Can He₄H₂⁹⁺ as a piece of the face-centred cubic lattice hold together at any size?

Nuclei 1–6, of charges 2, 2, 1, 1, 2, 2, are fixed at (0,1,1), (1,1,0), (1,3,0), (2,0,0), (2,2,0) and (3,2,1), in units of a/√2. An electron in ℝ³, at distances r₁, …, r₆ from them, has H = −½Δ − 2/r₁ − 2/r₂ − 1/r₃ − 1/r₄ − 2/r₅ − 2/r₆ in atomic units. Does its ground energy E(a), plus the nuclear repulsion, ever fall below He⁺'s −2? If the charges are multiplied by t, below which t* does some size fall under the scaled atom's −2t²?

Bounds are rounded outwards (lower ones down, upper ones up), with coefficients of −1/a² rounded up and sizes after "up to" rounded down. The gap comes from the printed bounds.

The point group C₂ makes the sites within {1,6}, {2,5} and {3,4} equivalent. The repulsion is u/a with u = 16/1 + 4/1.41 + 16/1.73 + 5/2.24, which with exact distances is between 30.3 and 30.4. So He₄H₂⁹⁺ can be bound only where B = a(−2 − E) exceeds u.

Large a. For any vector field F, ‖∇ψ + Fψ‖² ≥ 0 shows that E is above the least value of W = potential + ½div F − ½F². Take F radial, of size Z(1 − r²/(0.5a)²), within 0.5a of each nucleus Z, and zero elsewhere. There the other charges Z′, at distances xa, attract by at most Φ/a + Gr/a², with Φ = Σ Z′/x and G = Σ Z′/(x(x − 0.5)). So W ≥ −Z²/2 − Φ/a − Gr/a² + (Z²r²/2 − 2Zr)/(0.5a)². Minimizing over r leaves −Z²/2 − Φ/a − (2 + 0.25G/Z)²/(0.5a²). Outside, W is harmonic, and it jumps up on leaving a sphere, so it is no lower. With exact distances and Φ and G rounded up, E is above the least of these:
site 1: Φ = 2/1 + 4/1.73 + 2/2.24 ≈ 5.21 and G = 2/(1×0.5) + 4/(1.73×1.23) + 2/(2.24×1.74) ≈ 6.39, giving −2 − 5.21/a − 15.7/a²;
site 2: Φ = 5/1 + 1/1.41 + 2/1.73 ≈ 6.87 and G = 5/(1×0.5) + 1/(1.41×0.914) + 2/(1.73×1.23) ≈ 11.72, giving −2 − 6.87/a − 24.1/a²;
site 3: Φ = 2/1 + 2/1.41 + 4/1.73 + 1/2.24 ≈ 6.18 and G = 2/(1×0.5) + 2/(1.41×0.914) + 4/(1.73×1.23) + 1/(2.24×1.74) ≈ 7.68, giving −0.5 − 6.18/a − 30.8/a².

Small a. E rises with a (Lieb–Simon) from the united atom's −50, so B ≤ u up to a = 30.3/48 ≥ 0.63. Birman–Schwinger floors carry that on. They keep one shell of Sturmians a site, and overstate the attraction by giving all later shells the next one's strength, 1/2:
E(0.63) ≥ −19.1 covers a ≤ 30.3/17.1, so up to 1.7.
From 1.7 on, the large-a formula gives B ≤ 21.8 ≤ 30.3. So no size of this He₄H₂⁹⁺ is bound. It takes one step with one shell (9 ms) and one step with 2 shells (10 ms).

Charges times t, at size a/t, have t² times the energy and t³ times the repulsion, so t* = sup B/u. (Below it the cluster beats one atom and bare nuclei, though it may still break up in other ways.) The floors below use 9 shells, or where starred Neumann bracketing with a sphere around each nucleus. Between rows E rises, and a²E lies above its chord, being a minimum of functions linear in a. That gives a ceiling on B throughout the stretch from the row before. The last column, from Gaussians, is uncertified.
a | E ≥ | B ≤ | B ≤, throughout | B ≈
0.25 | −23.54 | 5.39 | 5.89 | 5.38
0.5 | −15.31 | 6.66 | 6.66 | 6.65
0.75 | −11.54 | 7.16 | 7.16 | 7.14
1 | −9.360 | 7.36 | 7.36 | 7.34
1.25 | −7.949 | 7.44 | 7.45 | 7.40
1.5 | −6.964 | 7.45 | 7.47 | 7.39
2 | −5.705 | 7.41 | 7.50 | 7.27
2.5 | −4.977 | 7.45 | 7.49 | 7.13
3 | −4.545 | 7.64 | 7.64 | 7.02
4 | −4.138 | 8.56 | 8.56 | 6.91
5 | −3.986 | 9.93 | 9.93 | 6.88
6 | −3.763* | 10.58 | 10.58 | 6.87
7.5 | −3.328* | 9.96 | 10.58 | 6.86
Beyond 7.5, the large-a formula gives B ≤ 10.09. At a = 1.25 a Sturmian trial function has E ≤ −7.881, so B reaches 7.35. The ceiling 10.58 comes from 6 ≤ a ≤ 7.5, where B is really about 6.86, so most of the slack there is in the floors. So 7.35/30.4 ≤ t* ≤ 10.58/30.3, or t* is in [0.241, 0.350], a gap of 45% of the lower end.